Moment hierarchy for the spin-3/2 Heisenberg model on the lonsdaleite lattice, J = (1, 0.5)

Spins 3/2 sit on the infinite lonsdaleite lattice (hexagonal diamond). Its 3D cell has four sites (A1 to A4), and A2(−1,0,0) is A2 shifted by (−1,0,0) cells. Each cell's eight bonds form two symmetry classes:
class 1, J₁ = 1: A1–A2, A1–A2(−1,0,0), A1–A2(0,1,0), A3–A4, A3–A4(−1,0,0), A3–A4(0,1,0) (making sheets)
class 2, J₂ = 0.5: A1–A3, A2–A4(0,0,−1) (making dimers)
H = Σ J Sᵢ·Sⱼ counts each bond once, with ħ = 1. Bound the ground-state energy per site, e.

Bounds and proved ranges are rounded outwards (lower ends down, upper ends up), and a tiny safety margin can shift even round values. Gaps and percentages come from the printed numbers.

Let c₁, c₂ be the means of ⟨S·S⟩ over each class. Then e = 1.5 c₁ + 0.25 c₂. Squares give a first bound. Their four-spin terms cancel by S×S = iS, and an unbonded pair is given its extreme S·S.
Let S be A1's spin, and L₁ the sum over A2, A2(−1,0,0), A2(0,1,0) and L₂ the spin of A3. For U = −6.2 S − 1.5 L₁ − 0.7 L₂ + iS×(L₁ + 0.5 L₂) and V = 9.2 + S·(L₁ + 0.5 L₂),
  0 ≤ U†·U + V² = 228.79 + 45.4 S·L₁ + 23.13 S·L₂ + 6L₁² + 5.85 L₁·L₂ + 1.4275 L₂².
On average S·L₁ = 3c₁, S·L₂ = c₂, L₁² ≤ 24.75, L₁·L₂ ≤ 6.75 and L₂² = 3.75, so 136.2 c₁ + 23.13 c₂ ≥ −422.130625.
Multiplying by 0.01101 gives e ≥ −4.64766 + R, with the remainder R = 0.00044 c₁ − 0.00467 c₂ (rounded away from zero). Since c₁ ≥ −15/4 and c₂ ≤ 9/4, R ≥ −0.01216. So e ≥ −4.6599.

Any state bounds e from above. These repeat a unit along the given cell vectors, perhaps with commuting or disjoint gates on top, so that interval arithmetic can evaluate them on the infinite lattice.
optimized unit | repeated by | e ≤
four unentangled spins | (1,0,0) (0,1,0) (0,0,1) | −3.9375 + 10⁻⁶
four spins with 8 commuting gates exp(−iθSᶻSᶻ), one a bond, in local axes | (1,0,0) (0,1,0) (0,0,1) | −4.3019
two 8-site clusters | (2,0,0) (0,2,0) (0,0,1) | −4.1848
two 6-site clusters joined by six 2-site gates | (1,2,0) (1,1,−1) (1,−1,0) | −4.3171

The matrix ⟨P†Q⟩ over any list of operators is positive semidefinite in every state. A ground state averaged over symmetries keeps its energy, so entries can be equated under translations and 24 point operations, and many vanish or coincide by spin symmetries and time reversal. Optimizing over the remaining entries, or moments, is a semidefinite program, whose dual certificate is verified in interval arithmetic. The list is centred on A1, with 1 included, and reach is the sum of an operator's sites' distances from the centre, in bonds. For example, with A1, A2, A3 as sites 0 to 2, the matrix's real part, summed over components, includes
P \ Q | S₀ | S₁ | S₂ | iS₀×S₁ | iS₀×S₂
S₀ | 15/4 | c₁ | c₂ | −c₁ | −c₂
S₁ | c₁ | 15/4 | ⟨S₁·S₂⟩ | c₁ | 0
S₂ | c₂ | ⟨S₁·S₂⟩ | 15/4 | 0 | c₂
iS₀×S₁ | −c₁ | c₁ | 0 | 225/16 − c₁ − ⟨(S₀·S₁)²⟩ | (15/4)⟨S₁·S₂⟩ − Re⟨(S₀·S₁)(S₀·S₂)⟩
iS₀×S₂ | −c₂ | 0 | c₂ | (15/4)⟨S₁·S₂⟩ − Re⟨(S₀·S₁)(S₀·S₂)⟩ | 225/16 − c₂ − ⟨(S₀·S₂)²⟩

rung | operators added (how many) | moments | e ≥ | relative gap to −4.3171 | uncertified c₁, c₂ | seconds
1 | Sᵢ to reach 1 (5) | 4 | −6.5626 | 52% | −3.75, −3.75 | <0.1
2 | Sᵢ to reach 5 (153) | 144 | −6.5626 | 52% | −3.75, −3.75 | 0.2
3 | Sᵢ·Sⱼ on bonds to reach 5 (52) | 215 | −6.5626 | 52% | −3.75, −3.75 | 0.2
4 | Sᵢ×Sⱼ on bonds to reach 5 (52) | 349 | −4.4538 | 3.2% | −2.59, −2.27 | 0.7
5 | rank-2 SᵢSⱼ on bonds to reach 5 (52) | 349 | −4.4538 | 3.2% | −2.59, −2.27 | 0.8
6 | products of spins two steps apart to reach 2 (54) | 644 | −4.4075 | 2.1% | −2.57, −2.23 | 1
7 | three-spin products to reach 3 (72) | 1375 | −4.3926 | 1.7% | −2.56, −2.23 | 2
8 | Sᵢ to reach 6 (249); Sᵢ·Sⱼ on bonds to reach 11 (384); Sᵢ×Sⱼ on bonds to reach 7 (116); rank-2 SᵢSⱼ on bonds to reach 7 (116); products of spins two steps apart to reach 4 (234) | 4477 | −4.3848 | 1.6% | −2.55, −2.22 | 75
Rank 2 is the symmetric traceless part of the tensor product, and pairs two steps apart get all three products. Three-spin products live on connected triples, as Sᵢ(Sⱼ·Sₖ) and Sᵢ·(Sⱼ×Sₖ). The levels of a two-arm star require c₁ + c₂ ≥ −6, but rungs 1, 2 and 3 have −7.50, −7.50 and −7.50. Rung 4 has −4.86.

Starting from rung 7's −4.3926, each group of operators is either dropped or extended by one shell, and the extensions' gains were used to choose rung 8:
operators | e ≥ if dropped | next reach (how many) | moments | e ≥ if extended
Sᵢ | −4.4598 | 6 (249) | 1854 | −4.3903
Sᵢ·Sⱼ on bonds | −4.4002 | 7 (116) | 1573 | −4.3926
Sᵢ×Sⱼ on bonds | −4.4494 | 7 (116) | 1765 | −4.3884
rank-2 SᵢSⱼ on bonds | −4.3926 | 7 (116) | 1963 | −4.3926
products of spins two steps apart | −4.4041 | 4 (234) | 2302 | −4.3898
three-spin products | −4.4075 | 5 (120) | 1955 | −4.3909
Dropping Sᵢ costs most, 0.0672 or 89% of that rung's gap. Of the extensions that were run, that of Sᵢ×Sⱼ on bonds gains most, 0.0042 or 5.6% of that rung's gap.

Rung 8 raises the −4.6599 worked out above to −4.3848, with a separate certificate that isn't printed. So −4.3848 ≤ e ≤ −4.3171, which is 0.3796 to 0.4473 below the unentangled state's −3.9375. Quantum Monte Carlo on 1024 sites at temperature 1/20 gives an uncertified −4.3620 ± 0.0009, 34% of the way from the lower bound to the upper. Minimizing and maximizing a mean under rung 7 and e ≤ −4.3171 bounds it too.
symmetry-averaged mean | rung 8, uncertified | best trial state | proved range
c₁ | −2.553 | −2.549 | −2.600 to −2.440
c₂ | −2.224 | −1.974 | −2.625 to −1.670
S·S on A1–A4 (2 steps) | 1.991 | not run | 1.532 to 2.185
S·S on A1–A1(1,0,0) (2 steps) | 2.057 | not run | 1.801 to 2.203
S·S on A1–A3(0,0,−1) (3 steps) | −1.992 | not run | −2.464 to −1.285
S·S on A1–A3(1,0,0) (3 steps) | −1.981 | not run | −2.251 to −1.487
S·S on A1–A4(1,1,0) (4 steps) | 1.957 | not run | not run

At other values of J₂, rung 7 and a state with commuting gates, its repeating unit and angles chosen afresh for each row, give these bounds, beside the rung's uncertified means:
J₂ | e ≥ | e ≤ | relative gap | c₁ | c₂ | S·S on A1–A4
−0.1 | −3.9826 | −3.8700 | 2.9% | −2.60 | 1.72 | −1.72
0.1 | −3.9838 | −3.8710 | 2.9% | −2.60 | −1.77 | 1.72
0.3 | −4.1777 | −4.0814 | 2.4% | −2.58 | −2.06 | 1.92
0.7 | −4.6215 | −4.5313 | 2.0% | −2.53 | −2.35 | 2.03
0.9 | −4.8614 | −4.7687 | 1.9% | −2.51 | −2.45 | 2.05
1.3 | −5.3674 | −5.2640 | 2.0% | −2.45 | −2.60 | 2.06